Temple's bound for an excited level of Be₆H²⁴⁺ as a piece of the triangular lattice

Nuclei 1–7, of charges 4, 4, 4, 1, 4, 4, 4, are fixed in the xy plane at (0,1), (1,0), (1,2), (2,1), (3,0), (3,2) and (4,1), with x in units of 0.4 and y in units of 0.4√3. An electron in ℝ³, at distances r₁, …, r₇ from them, has H = −½Δ − 4/r₁ − 4/r₂ − 4/r₃ − 1/r₄ − 4/r₅ − 4/r₆ − 4/r₇ in atomic units. We enclose the lowest level E that transforms like cos 3φ (φ is the azimuth) under D₆h, about the centroid, from a trial function's mean ⟨H⟩ and variance σ².

Bounds are rounded outwards (lower ones down, upper ones up), and gaps come from the printed numbers. Each basis's ⟨H⟩ and Eckart's numerator are rounded up, and ρ and Eckart's denominator down.

The point group D₆h makes the sites within {1,2,3,5,6,7} equivalent. The distances, which the sums use unrounded, are
site | to 1 | to 2 | to 3 | to 4 | to 5 | to 6 | to 7 | others' charge/distance, summed
1 | 0 | 0.8 | 0.8 | 0.8 | 1.39 | 1.39 | 1.6 | 19.5
4 | 0.8 | 0.8 | 0.8 | 0 | 0.8 | 0.8 | 0.8 | 30.0

All trial functions below have E's symmetry. If ρ is at most the next level of that symmetry, then ⟨(H−E)(H−ρ)⟩ ≥ 0, so E ≥ ⟨H⟩ − σ²/(ρ − ⟨H⟩) once ⟨H⟩ < ρ. Birman–Schwinger with N Sturmian shells on each of the 7 sites and a bounded tail certifies these floors under the first three such levels:
N | lowest | second | third | time
2 | −60.5 | −40.4 | −39.3 | 10 ms
4 | −34.0 | −19.5 | −17.6 | 10 ms
6 | −26.9 | −14.4 | −11.0 | 10 ms
8 | −24.9 | −13.1 | −8.96 | 20 ms
12 | −24.1 | −12.6 | −8.58 | 90 ms
20 | −23.81 | −12.47 | −8.555 | 1.3 s
So take ρ = −12.5.

As a first trial function u, add up
5e^(−3rᵢ²) + 10e^(−15rᵢ²) + 5e^(−100rᵢ²) for i = 1,5,6, and its negative for i = 2,3,7.
With T = −½Δ and V = T − H, normalized u has ⟨T⟩ = 16.4, ⟨V⟩ = 39.8, ‖Tu‖² = 603.9, 2⟨Tu,Vu⟩ = 1943.6 and ⟨V²⟩ = 1984.2. So ⟨H⟩ is in [−23.5, −23.4] and σ² = ‖Hu‖² − ⟨H⟩² ≈ 603.9 − 1943.6 + 1984.2 − 551.9, from unrounded integrals, is at most 92.7, which gives E ≥ −23.5 − 92.7/10.9 ≥ −32.1.

Now give each site Gaussians with exponents 0.3×2.5ʲ, j = 0–32 for s, 0–16 for p, 0–7 for d and 2–5 for f, and keep their combinations of that symmetry; the interval integrals take 8.4 s. Temple uses the Ritz vector, and Lehmann's bound is Temple's maximized over the basis, which grows in j or in angular momentum, whichever gives the smaller σ². The split is the percentage of σ² within 0.02 of a site, from 0.02 to 0.2, and beyond 0.2 (uncertified).
basis | size | ⟨H⟩ | σ² ≤ | split | Temple | Lehmann | its gap/(−E)
s, j≤4 | 5 | −23.08 | 130 | 38/53/9 | −35.4 | −26.4 | 14%
s, j≤7 | 8 | −23.67 | 64.8 | 85/13/2 | −29.5 | −25.8 | 9.0%
s, j≤11 | 12 | −23.691 | 13.0 | 91/2/7 | −24.86 | −24.44 | 3.2%
s, j≤16 | 17 | −23.691 | 2.25 | 54/6/40 | −23.90 | −23.84 | 0.63%
s, j≤21 | 22 | −23.6916 | 1.18 | 12/11/77 | −23.798 | −23.755 | 0.27%
sp, j≤21 | 39 | −23.7374 | 0.182 | 69/5/26 | −23.754 | −23.752 | 0.062%
sp, j≤26 | 44 | −23.73744 | 0.0700 | 21/12/67 | −23.7437 | −23.7423 | 0.020%
spd, j≤26 | 60 | −23.73838 | 0.0211 | 61/6/33 | −23.7403 | −23.7401 | 0.0072%
spd, j≤32 | 66 | −23.738389 | 0.00918 | 11/13/76 | −23.73921 | −23.73903 | 0.0027%
spdf, j≤32 | 78 | −23.738475 | 0.00176 | 49/8/43 | −23.73864 | −23.73863 | 0.00065%
In the last row Temple's bound is 0.00176/11.2 ≈ 0.00016 under ⟨H⟩, and beats the Sturmian floor −23.81.

Raising the top exponent from 7153 to 698492 divides σ² by 5.8 and lifts Temple's bound by 0.96, while the unrounded ⟨H⟩ moves by 7×10⁻⁵. In the row s, j≤4, Lehmann's vector cuts Temple's error, measured from −23.738475, 4.4-fold although only 25% of it is the wanted state; 73% is the last row's second Ritz state, at −12.4.

Leaving out some of the 78 functions moves the two unrounded bounds as follows:
left out | ⟨H⟩ rises by | Lehmann falls by
j>11 | 6.2×10⁻⁵ | 0.30
exponents up to 0.75 | 3.4×10⁻⁶ | 3.2×10⁻⁶
p | 0.0019 | 0.0027
d | 9.3×10⁻⁵ | 0.00051
f | 8.6×10⁻⁵ | 0.00040
those on {1,2,3,5,6,7} | 3.2 | 5.8
those on {4} | 1.3×10⁻⁵ | 8.5×10⁻⁵

The second level's floor from N = 2, −40.4, is under E itself and can't serve as ρ. With ρ = −19.5 from N = 4, Temple's last gap would be 0.00042 in place of 0.00016. Lehmann's method with two levels under ρ = −8.56 gives E ≥ −23.73859. Its floor for the second level of this symmetry, with the second Ritz value, puts that level in [−12.44411, −12.44388], which is [11.29436, 11.29471] above E. By Eckart's inequality, at most (⟨H⟩ − E)/(ρ − E) ≤ 0.00012/11.2 ≤ 1.1×10⁻⁵ of the last Ritz vector's squared norm lies outside the true state. Altogether −23.73859 ≤ E ≤ −23.738475.